Building the Kantorovich potential of five electrons on 10 sites of a simple cubic lattice

A finite lattice model has five electrons, at most one per site. The sites are A (0,1,0), B (0,1,1), C (1,1,1), D (2,1,1), E (3,1,1), F (0,2,1), G (1,2,1), H (2,0,2), J (0,1,2), K (2,1,2). The Coulomb pair energy 60/r is rounded to w = 60, 42, 35, 30, 27, 24, 21, 20, 19 at squared distances r² = 1, 2, 3, 4, 5, 6, 8, 9, 10. The mean occupations are ρ = A 0.4, B 0.3, C 0.3, D 0.7, E 0.3, F 0.9, G 0.7, H 0.8, J 0.2, K 0.4. A plan is a mixture of configurations (lists of occupied sites) with these means, and V is the least mean repulsion of any plan. No quantum state with these occupations has less.

The pair energies are
   B  C  D  E  F  G  H  J  K
A 60 42 27 19 42 35 20 30 21
B    60 30 20 60 42 24 60 27
C       60 30 42 60 35 42 42
D          60 27 42 42 27 60
E             19 27 35 19 42
F                60 20 42 24
G                   24 35 35
H                      27 60
J                         30

Given any potential u on the sites, call a configuration's repulsion minus its sum of u its net energy. If c is the lowest of the 252 net energies, averaging gives V ≥ c + Σ u_i ρ_i. Start from u = 0. The lowest configuration is AEGHJ, so V ≥ c = 19 + 35 + 20 + 30 + 27 + 35 + 19 + 24 + 35 + 27 = 271.

If every lowest configuration has at most k electrons in a set S, but ρ(S) > k, raising u on S by δ gains δ(ρ(S) − k), until a fuller configuration ties. Each step scans many sets for an S with a large gain. It lists the configurations that are lowest, then one that ties with them soonest and its present net energy.
1. S = BCDFGHK has ρ = 4.1 but gets 2 from AEGHJ. AEFGH has 3 there, at 301, so δ = 30. Now u = (0, 30, 30, 30, 0, 30, 30, 30, 0, 30), c = 211, V ≥ 334.
2. S = CDFGK has ρ = 3 but gets at most 2 from AEFGH, AEGHJ, BEFGH, BEFHK. ADFGH has 3 there, at 339 − 30 − 30 − 30 − 30 = 219, so δ = 8. Now u = (0, 30, 38, 38, 0, 38, 38, 30, 0, 38), c = 195, V ≥ 342.
3. S = CDEFGJK has ρ = 3.5 but gets 3 from ADFGH, AEFGH, BEFGH, BEFHK. DFGHJ has 4 there, at 346 − 38 − 38 − 38 − 30 = 202, so δ = 7. Now u = (0, 30, 45, 45, 7, 45, 45, 30, 7, 45), c = 174, V ≥ 345.5.
4. S = ABCDEGJK has ρ = 3.3 but gets 3 from ADFGH, AEFGH, BEFGH, BEFHK, DFGHJ, EFGHJ, EFGHK. BEGHK has 4 there, at 336 − 30 − 7 − 45 − 30 − 45 = 179, so δ = 5. Now u = (5, 35, 50, 50, 12, 45, 50, 30, 12, 50), c = 159, V ≥ 347.
5. S = CDGK has ρ = 2.1 but gets at most 2 from ADFGH, AEFGH, BEFGH, BEFHK, BEGHK, DFGHJ, EFGHJ, EFGHK. DFGHK has 3 there, at 394 − 50 − 45 − 50 − 30 − 50 = 169, so δ = 10. Now u = (5, 35, 60, 60, 12, 45, 60, 30, 12, 60), c = 139, V ≥ 348.
6. S = BCF has ρ = 1.5 but gets 1 from ADFGH, BEGHK, DFGHJ, DFGHK, EFGHK. ACEFK has 2 there, at 323 − 5 − 60 − 12 − 45 − 60 = 141, so δ = 2. Now u = (5, 37, 62, 60, 12, 47, 60, 30, 12, 60), c = 137, V ≥ 349.
7. S = ABCDHJK has ρ = 3.1 but gets at most 3 from ACEFK, ADFGH, BDFGH, BEGHK, DFGHJ, DFGHK, EFGHK. BDGHK has 4 there, at 386 − 37 − 60 − 60 − 30 − 60 = 139, so δ = 2. Now u = (7, 39, 64, 62, 12, 47, 60, 32, 14, 62), c = 131, V ≥ 349.2.
8. S = CH has ρ = 1.1 but gets 1 from ACEFK, ADFGH, BDFGH, BDGHK, BEGHK, DFGHJ, DFGHK. CEFHK has 2 there, at 349 − 64 − 12 − 47 − 32 − 62 = 132, so δ = 1. Now u = (7, 39, 65, 62, 12, 47, 60, 33, 14, 62), c = 130, V ≥ 349.3.

The lowest configurations can now be mixed into ρ, and such a plan attains the bound:
probability | configuration | repulsion | sum of u
0.2 | ACEFK | 42 + 19 + 42 + 21 + 30 + 42 + 42 + 19 + 42 + 24 = 323 | 193
0.2 | ADFGH | 27 + 42 + 35 + 20 + 27 + 42 + 42 + 60 + 20 + 24 = 339 | 209
0.2 | BDFGH | 30 + 60 + 42 + 24 + 27 + 42 + 42 + 60 + 20 + 24 = 371 | 241
0.2 | DFGHJ | 27 + 42 + 42 + 27 + 60 + 20 + 42 + 24 + 35 + 27 = 346 | 216
0.1 | BDGHK | 30 + 42 + 24 + 27 + 42 + 42 + 60 + 24 + 35 + 60 = 386 | 256
0.1 | CEFHK | 30 + 42 + 35 + 42 + 19 + 35 + 42 + 20 + 24 + 60 = 349 | 219
Hence V = 0.2·323 + 0.2·339 + 0.2·371 + 0.2·346 + 0.1·386 + 0.1·349 = 349.3, which is 58.31 below the mean field, Σ_{i<j} w_ij ρ_i ρ_j = 407.61. Relative to that 58.31, the gap was 134% initially, 13% after step 2, 3.9% after step 4, 0.51% after step 6 and 0.17% after step 7.

Since c doesn't depend on ρ, the same u is a tangent bound for every other density:
charge moved | tangent bound | exact | an optimal plan
0.1 from H to D | 349.3 + 0.1·29 = 352.2 | 354.6 | 0.2 ACEFK + 0.2 BDFGH + 0.2 DFGHJ + 0.1 ACDFK + 0.1 ADFGH + 0.1 BDEGH + 0.1 DFGHK
0.1 from J to E | 349.3 − 0.1·2 = 349.1 | 350.1 | 0.2 ACEFK + 0.2 ADFGH + 0.2 BDFGH + 0.1 BDEGH + 0.1 CEFHK + 0.1 DFGHJ + 0.1 DFGHK
0.2 from E to C | 349.3 + 0.2·53 = 359.9 | 363.9 | 0.3 BDFGH + 0.2 CFGHK + 0.1 ACDFH + 0.1 ACDFK + 0.1 ACEFK + 0.1 ADGHJ + 0.1 DFGHJ
0.6 from F to K | 349.3 + 0.6·15 = 358.3 | 362.1 | 0.3 BDGHK + 0.3 CEFHK + 0.2 ADGHK + 0.2 ADGJK